An electron outside a charged metal sphere

The sphere has radius a = 60 and charge 1, and the electron has ℓ = 2. At height z, with the centrifugal term included, v = 0.25/z − 0.25/(z + 120) − 33/(z + 60)² + 1/(z + 60). In atomic units H = −½ d²/dz² + V on the continuum z > 0, with a hard wall at 0 and V = −v. Enclose E, the second level.

Bounds are rounded outwards (lower ones down, upper ones up). Gaps come from the printed numbers.

Near 0, v ≈ 0.25/z + 13/2400, and far out v ≈ 1/(z + 60) − 3/(z + 60)² + 108000/(z + 60)⁴.

Some values, each from the unrounded v:
z | z·v | V
0.7 | 0.254 | −0.363
2 | 0.261 | −0.130
6 | 0.284 | −0.0473
10 | 0.306 | −0.0306
20 | 0.361 | −0.0181
40 | 0.456 | −0.0114
60 | 0.529 | −0.00882
100 | 0.632 | −0.00632

Temple's E ≥ ⟨H⟩ − variance/(ρ − ⟨H⟩) needs a floor ρ under all but two levels. Counting nodes in a staircase below V gives ρ = −0.00849.

Lehmann's and Ritz's bounds from z (1 + (α − 0.25)z)exp(−αz), with a geometric sequence of α chosen afresh in each row. The moments (uncertified) are Ritz's, and the variance is that of the mixture with the highest Temple bound. Gaps are relative to the binding at the best upper bound.
functions | first α | ratio | ⟨z⟩ | ⟨v⟩ | variance | lower | upper | gap/binding | seconds, given the α
2 | 0.12 | 1.2 | 24.5 | 0.0205 | 7.1e-8 | −0.013271 | −0.013254 | 0.0013 | 0.02
3 | 0.11 | 1.2 | 23.4 | 0.0216 | 2.7e-8 | −0.0132700 | −0.0132687 | 9.8e-5 | 0.01
4 | 0.1 | 1.3 | 23.4 | 0.0215 | 2.4e-10 | −0.013269392 | −0.013269375 | 1.3e-6 | 0.02
6 | 0.09 | 1.2 | 23.4 | 0.0215 | 1.3e-12 | −0.01326937884 | −0.01326937863 | 1.6e-8 | 0.03

So −0.01326937884 ≤ E ≤ −0.01326937863. Half of the variance comes from z < 38 with two functions, and from z < 90 with 6. The state is bound by about 361 meV, 1.2 nm above the wall on average.

Some low levels:
level | lower | upper
1 | −0.036822 | −0.036821
2 | −0.013270 | −0.013269
3 | −0.008332 | −0.008331
4 | −0.006111 | −0.006110